A random-field ferromagnet on the trellis lattice, repeating every 18 sites

The infinite trellis lattice has sites (0,0), (0,1), repeated with periods (2,0) and (1,2), with metric R² = x² + 3y². Spins σ = ±1 have H = −Σ J σσ′ − Σ η σ, with bonds on the pairs at R² = 3 and those at 4. The couplings have periods (6,0) and (3,6). A cell's sites are a (0,0), b (2,0), c (4,0), d (0,1), e (2,1), f (4,1), g (1,2), h (3,2), i (5,2), j (1,3), k (3,3), l (5,3), m (2,4), n (4,4), o (6,4), p (2,5), q (4,5), r (6,5). Two letters name a bond, which may cross into the next cell. Unless listed, J = 1 and η = 0.

Sample 1: η = −1 on p; η = 2 on h, l; η = −3 on d; η = 3 on k; η = −4 on a, b, c; η = −5 on e.
Sample 2: η = −1 on f; η = −2 on j; η = 2 on g; η = −3 on b, c, p; η = 3 on q; η = −4 on r; η = 4 on k, l.
Sample 3: η = −1 on k; η = 1 on a; η = −3 on m, p, r; η = −4 on h, o; η = 5 on b.
Sample 4: η = 1 on n; η = −2 on a, o, p; η = 2 on q; η = −3 on e, f; η = 3 on d; η = 4 on g, i; η = −5 on r; η = 5 on c.

Bound each sample's ground-state energy per cell, E₀, over all configurations of the infinite lattice.

Per cell, E = −S + 2W, where S is the sum of the strengths |J| and |η|, and W is that sum over the broken (positive) terms. A path of bonds between opposite fields, written [a…b], must break a bond or an end's field. If such paths are weighted so that those through each term add to at most its strength, their total weight is at most W. Those tried here repeat no letter and have at most 6 terms.

Sample 1 has S = 73. Its shortest candidate has 3 terms ([eh]), and the best weights give W ≥ 1. Breaking eh in every cell would pay for it, but gives [cfh] no break. Allowing up to 4, 5 terms (12, 78 candidates) gives 5, 7.
The certificate puts weight 1 on [eh], [dil], [dfh], [kmp], [aqnk], [crol], [dghk]. So E₀ ≥ −73 + 2·7 = −59.
Setting σ = −1 on the whole cell breaks h, k, l (a single letter is a field), so W = 7 and E₀ = −59. The shortest paths proved 14% of W.

Sample 2 has S = 74. Its shortest candidates have 3 terms ([bq], [gj], [jk], [jl], [pq], [qr]), and the best weights give W ≥ 5. Breaking bq, pq, qr, j in every cell would pay for these, but gives [beg] no break. Allowing up to 4, 5 terms (29, 133 candidates) gives 9, 12.
The certificate puts weight 1 on [jk], [jl], [pq], [qr], [beg], [fhk], [kmp], [lor], [paq], [bqnl], [cfil], [cadg]. So E₀ ≥ −74 + 2·12 = −50.
Setting σ = −1 only on a, b, c, p, r breaks ad, aq, be, bq, cf, mp, or, pq, qr, f, j, so W = 12 and E₀ = −50. The shortest paths proved 42% of W.

Sample 3 has S = 69. Its shortest candidates have 3 terms ([ap], [br]), and the best weights give W ≥ 2. Breaking ap, br in every cell would pay for these, but gives [aqr] no break. Allowing up to 4 terms (17 candidates) gives 6.
The certificate puts weight 1 on [br], [aqp], [beh], [bqr], [bcr], [bap]. So E₀ ≥ −69 + 2·6 = −57.
Setting σ = −1 on the whole cell breaks a, b, so W = 6 and E₀ = −57. The shortest paths proved 33% of W.

Sample 4 has S = 81. Its shortest candidates have 3 terms ([ac], [ad], [aq], [cf], [cp], [cr], [de], [df], [eg], [fi], [no], [pq], [qr]), and the best weights give W ≥ 12. Breaking cf, cp, cr, de, df, eg, fi, no, a, q in every cell would pay for these, but gives [cap] no break. Allowing up to 4, 5 terms (59, 210 candidates) gives 16, 17.
The certificate puts weight 1 on [ac], [cf], [cp], [cr], [de], [df], [fi], [no], [qr], [abc], [dap], [ehi], [gjo], [qpr], [efhg], [gebr], [ilor]. So E₀ ≥ −81 + 2·17 = −47.
Setting σ = +1 on the whole cell breaks a, e, f, o, p, r, so W = 17 and E₀ = −47. The shortest paths proved 71% of W. A ground state can break terms with spare strength only at zero density, and here these are aq, bq, dg, di, gi, hk, jk, jl, jm, kl, km, kn, ln, mn, mo, mp, nq, g, i.

All this took 0.2 s, with the cell's paths already listed.